Bound states of a tree with seven attractive vertices and three leads

The wires are EF, EG of length 1; AB, AC, CD of length 2; DE, EH, FI, HJ of length 3. Half-infinite leads start at A, C and G. A continuous ψ has the energy ∫ψ′² + Σαψ(vertex)², with α = −1 at A, C, D, F, G, H and I; α = 0 at E and J; α = 2 at B. Count the levels λ = −κ² below the continuum, and bound them.

Bounds on λ and κ are rounded outwards (lower ones down, upper ones up), and for the supersolution κ coth κℓ is rounded down and κ/sinh κℓ up. Percentages and factors come from the printed bounds, and are rounded up.

For given vertex values, named after the vertices, the least energy is approached with ψ linear on the wires and nearly constant on the leads:

5B²/2 − D²/6 + 8E²/3 + F²/3 − H²/3 − 2I²/3 + J²/3 − AB − AC − CD − 2DE/3 − 2EF − 2EG − 2EH/3 − 2FI/3 − 2HJ/3
= (5/2)(B − A/5)² − (1/10)(A + 5C)² + (5/2)(C − D/5)² − (4/15)(D + 5E/4)² − (2/3)(I + F/2)² + (1/2)(F − 2E)² + (1/3)(J − H)² − (2/3)(H + E/2)² + (5/4)(E − 4G/5)² − (4/5)G².

With five negative squares, there are exactly five negative levels.

Cutting every wire at its midpoint lowers all levels, and forcing ψ = 0 at a vertex's neighbours raises the lowest. Either way, each attractive vertex is left at the centre of a star, whose κ solves one equation.

vertex | cut star | pinned star
A, C | κ[1 + 2 tanh(κ)] = 1, κ ≤ 0.514 | unbound: Σ1/ℓ = 1 ≥ 1
D | κ[tanh(κ) + tanh(3κ/2)] = 1, κ ≤ 0.714 | κ[coth(2κ) + coth(3κ)] = 1, κ ≥ 0.323
F | κ[tanh(κ/2) + tanh(3κ/2)] = 1, κ ≤ 0.816 | unbound: Σ1/ℓ = 4/3 ≥ 1
G | κ[1 + tanh(κ/2)] = 1, κ ≤ 0.739 | unbound: Σ1/ℓ = 1 ≥ 1
H | κ[2 tanh(3κ/2)] = 1, κ ≤ 0.661 | κ[2 coth(3κ)] = 1, κ ≥ 0.429
I | κ[tanh(3κ/2)] = 1, κ ≤ 1.082 | κ[coth(3κ)] = 1, κ ≥ 0.994

So −1.18 ≤ λ₁ ≤ −0.988.

For given vertex values, the least energy plus κ²∫ψ² is a quadratic form. Its matrix Q has the diagonal α + κ×(leads) + Σκ coth κℓ and the off-diagonals −κ/sinh κℓ. At κ = 1.01, (κ coth κℓ, κ/sinh κℓ) is (1.318, 0.849) for ℓ = 1; (1.046, 0.273) for ℓ = 2; (1.014, 0.098) for ℓ = 3. Rounded down and applied to (1, 1, 1, 1, 1, 3, 1, 1, 21, 1), Q gives

A: 2.102×1 − 0.273×(1 + 1) = 1.556
B: 3.046×1 − 0.273×1 = 2.773
C: 2.102×1 − 0.273×(1 + 1) = 1.556
D: 1.060×1 − 0.273×1 − 0.098×1 = 0.689
E: 4.664×1 − 0.098×(1 + 1) − 0.849×(3 + 1) = 1.072
F: 1.332×3 − 0.849×1 − 0.098×21 = 1.089
G: 1.328×1 − 0.849×1 = 0.479
H: 1.028×1 − 0.098×(1 + 1) = 0.832
I: 0.014×21 − 0.098×3 = 0
J: 1.014×1 − 0.098×1 = 0.916

Such a positive vector with no negative row (a supersolution) makes Q positive semidefinite, so λ₁ ≥ −1.0201. In general Q has one negative pivot for each level below −κ². Take the pivots from A to J.

At κ = 1.004 they are 2.09, 3.00, 2.05, 1.01, 4.64, 1.17, 1.14, 1.01, 0.00033, 0.999, and at 1.003 the negative one is I's −0.00070, so −1.0081 ≤ λ₁ ≤ −1.0060.
At κ = 0.563 they are 0.954, 2.52, 0.767, 0.081, 2.84, 0.389, 0.091, −0.012, 6.27, 0.075, and at 0.562 the negative ones are H's −0.049 and J's −0.0042, so −0.3170 ≤ λ₂ ≤ −0.3158.
At κ = 0.516 they are 0.848, 2.46, 0.621, −0.055, 4.27, 0.438, 0.284, 0.091, −0.637, 0.015, and at 0.515 the negative ones are D's −0.058, I's −0.65 and J's −0.0049, so −0.2663 ≤ λ₃ ≤ −0.2652.
At κ = 0.4 they are 0.605, 2.27, 0.220, −0.841, 3.15, 0.231, −0.240, 0.056, −0.884, 0.016, and at 0.399 the negative ones are D's −0.86, G's −0.25, I's −0.90 and J's −0.0087, so −0.16000 ≤ λ₄ ≤ −0.15920.
At κ = 0.159 they are 0.192, 1.26, −2.31, −0.021, 7.74, 0.239, −0.029, −0.167, 0.536, 0.285, and at 0.158 the negative ones are C's −2.4, D's −0.023, G's −0.052, H's −0.21 and I's −0.21, so −0.02529 ≤ λ₅ ≤ −0.02496.

Against those upper bounds, κ² of the deepest cut stars overstates the binding energies by at most 17%, a factor of 2.2, a factor of 2.1, a factor of 3.3 and a factor of 18, and the supersolution, with κ set just above the numerical ground state's, overstates the first by at most 1.5%.

With R the inverse of the zero-energy form's matrix, changing one α by −1/Rᵥᵥ makes that form singular, and a level passes through zero.

vertex | α | Rᵥᵥ | the count becomes
A | −1 | −15/4 | 4 for α ≥ −11/15 ≈ −0.733
B | 2 | 1/4 | 6 for α < −2
C | −1 | 1/4 | 6 for α < −5
D | −1 | −15/4 | 4 for α ≥ −11/15 ≈ −0.733
E | 0 | 0 | 5 for every α
F | −1 | 2 | 6 for α < −3/2
G | −1 | −5/4 | 4 for α ≥ −1/5
H | −1 | −3/2 | 4 for α ≥ −1/3
I | −1 | −1 | 4 for α ≥ 0
J | 0 | 3/2 | 6 for α < −2/3